The spectral gap from a supersymmetric partner

(a) On the line let W = −(3/2)e^(−2x) + (1/2)e^(−x) + 4 and H₋ = −d²/dx² + W² − W′. Its gap Δ is the slowest relaxation rate of the diffusion dX = −2W(X)dt + √2·dB. Bound Δ.
(b) As in (a), with W = −(3/2)e^(−2x) + e^(−x) + 4.

Bounds are rounded outwards (lower ones down, upper ones up). Percentages come from the rounded numbers as printed.

(a) With Q = d/dx + W, H₋ = Q†Q annihilates the normalizable exp(−∫W). QQ† has the same spectrum without that zero, so Δ is the lowest level of H = QQ† = −d²/dx² + V, with V = W² + W′. Put y = e^(−x) > 0, so that y′ = −y and V = 9y⁴/4 − 3y³/2 − 35y²/4 + 7y/2 + 16.

The Bakry–Émery bound Δ ≥ inf 2W′ says nothing, as 2W′ = 6y² − y gets down to about −0.042.

For real w(x), integrating ‖ψ′ + wψ‖² by parts gives H = A†A + U, with A = d/dx + w and U = V + w′ − w². As A†A ≥ 0, Δ ≥ inf U, and a number lies under U if the difference can be written with no negative term.

With w = ay², U = (9/4 − a²)y⁴ − 3y³/2 − (2a + 35/4)y² + 7y/2 + 16, and inf U is largest near a = −0.402. For w = −y²/2,
  w′ = y² and w² = y⁴/4
  U = 2y⁴ − 3y³/2 − 31y²/4 + 7y/2 + 16
  U − 218/25 = 2y⁴ − 3y³/2 − 31y²/4 + 7y/2 + 182/25 = (y − 8/5)²(2y² + 49y/10 + 2079/800) + (169/800)(y − 112/65)² ≥ 0
so Δ ≥ 218/25 = 8.72.

With w = by² + a, U = (9/4 − b²)y⁴ − 3y³/2 − (2ab + 2b + 35/4)y² + 7y/2 + 16 − a², and inf U is largest near a = 1.86 and b = −1.15. For w = 15/8 − 9y²/8,
  w′ = 9y²/4 and w² = 81y⁴/64 − 135y²/32 + 225/64
  U = 63y⁴/64 − 3y³/2 − 73y²/32 + 7y/2 + 799/64
  U − 799/64 = 63y⁴/64 − 3y³/2 − 73y²/32 + 7y/2 = y(y − 3/2)²(63y/64 + 8447/6656) + (1225/6656)y(y − 131/70)² ≥ 0
so Δ ≥ 799/64 > 12.484.

With w = ky² + by + a, U = (9/4 − k²)y⁴ − (2bk + 3/2)y³ − (2ak + b² + 2k + 35/4)y² + (−2ab − b + 7/2)y + 16 − a², and inf U is largest near a = 1.69, b = 0.624 and k = −1.50. For w = −3y²/2 + 5y/8 + 27/16,
  w′ = 3y² − 5y/8 and w² = 9y⁴/4 − 15y³/8 − 299y²/64 + 135y/64 + 729/256
  U = 3y³/8 − 69y²/64 + 49y/64 + 3367/256
  U − 197/15 = 3y³/8 − 69y²/64 + 49y/64 + 73/3840 = (3/8)y(y − 29/20)² + (3/320)(y − 73/60)² + 657/128000 ≥ 0
so Δ ≥ 197/15 > 13.133.

No orthogonality is needed for an upper bound on the partner. Take ψ = φ = y^(9/2) e^(−15y/4), so that ψ′/φ = 15y/4 − 9/2. Averaging over the normalized φ², ⟨yⁿ⁺¹⟩/⟨yⁿ⟩ = 2(n + 9)/15, so ⟨y⟩ = 6/5, ⟨y²⟩ = 8/5, ⟨y³⟩ = 176/75 and ⟨y⁴⟩ = 1408/375. Then
  kinetic = ⟨225y²/16 − 135y/4 + 81/4⟩ = 45/2 − 81/2 + 81/4 = 9/4
  potential = ⟨9y⁴/4 − 3y³/2 − 35y²/4 + 7y/2 + 16⟩ = 1056/125 − 88/25 − 14 + 21/5 + 16 = 1391/125
and Δ ≤ 9/4 + 1391/125 = 6689/500 = 13.378.

So 13.133 ≤ Δ ≤ 13.378, a gap of 1.9% of Δ itself. Numerically (uncertified) Δ ≈ 13.2275. On the same scale the lower bounds 8.720, 12.484 and 13.133 miss it by 34%, 5.6% and 0.71%, and the upper by 1.1%.

(b) Put y = e^(−x) > 0, so that y′ = −y and V = 9y⁴/4 − 3y³ − 8y² + 7y + 16.

The Bakry–Émery bound Δ ≥ inf 2W′ says nothing, as 2W′ = 6y² − 2y gets down to about −0.17.

With w = by² + ay, U = (9/4 − b²)y⁴ − (2ab + 3)y³ − (a² + 2b + 8)y² + (7 − a)y + 16, and inf U is largest near a = 2.09 and b = −1.50. For w = 2y − 3y²/2,
  w′ = 3y² − 2y and w² = 9y⁴/4 − 6y³ + 4y²
  U = 3y³ − 9y² + 5y + 16
  U − 119/9 = 3y³ − 9y² + 5y + 25/9 = (y − 5/3)²(3y + 1) ≥ 0
so Δ ≥ 119/9 > 13.22.

With w = ky² + by + a, U = (9/4 − k²)y⁴ − (2bk + 3)y³ − (2ak + b² + 2k + 8)y² + (−2ab − b + 7)y + 16 − a², and inf U is largest near a = 1.23, b = 1.32 and k = −1.50. For w = −3y²/2 + 27y/20 + 6/5,
  w′ = 3y² − 27y/20 and w² = 9y⁴/4 − 81y³/20 − 711y²/400 + 81y/25 + 36/25
  U = 21y³/20 − 1289y²/400 + 241y/100 + 364/25
  U − 723/50 = 21y³/20 − 1289y²/400 + 241y/100 + 1/10 = (21/20)y(y − 31/20)² + (13/400)(y − 7/4)² + 9y/8000 + 3/6400 ≥ 0
so Δ ≥ 723/50 = 14.46.

Take ψ = φ = y⁴ e^(−3y), so that ψ′/φ = 3y − 4. Averaging over the normalized φ², ⟨yⁿ⁺¹⟩/⟨yⁿ⟩ = (n + 8)/6, so ⟨y⟩ = 4/3, ⟨y²⟩ = 2, ⟨y³⟩ = 10/3 and ⟨y⁴⟩ = 55/9. Then
  kinetic = ⟨9y² − 24y + 16⟩ = 18 − 32 + 16 = 2
  potential = ⟨9y⁴/4 − 3y³ − 8y² + 7y + 16⟩ = 55/4 − 10 − 16 + 28/3 + 16 = 157/12
and Δ ≤ 2 + 157/12 = 181/12 < 15.09.

So 14.46 ≤ Δ ≤ 15.09, a gap of 4.3% of Δ itself. Numerically (uncertified) Δ ≈ 14.785. On the same scale the lower bounds 13.22 and 14.46 miss it by 11% and 2.2%, and the upper by 2.1%.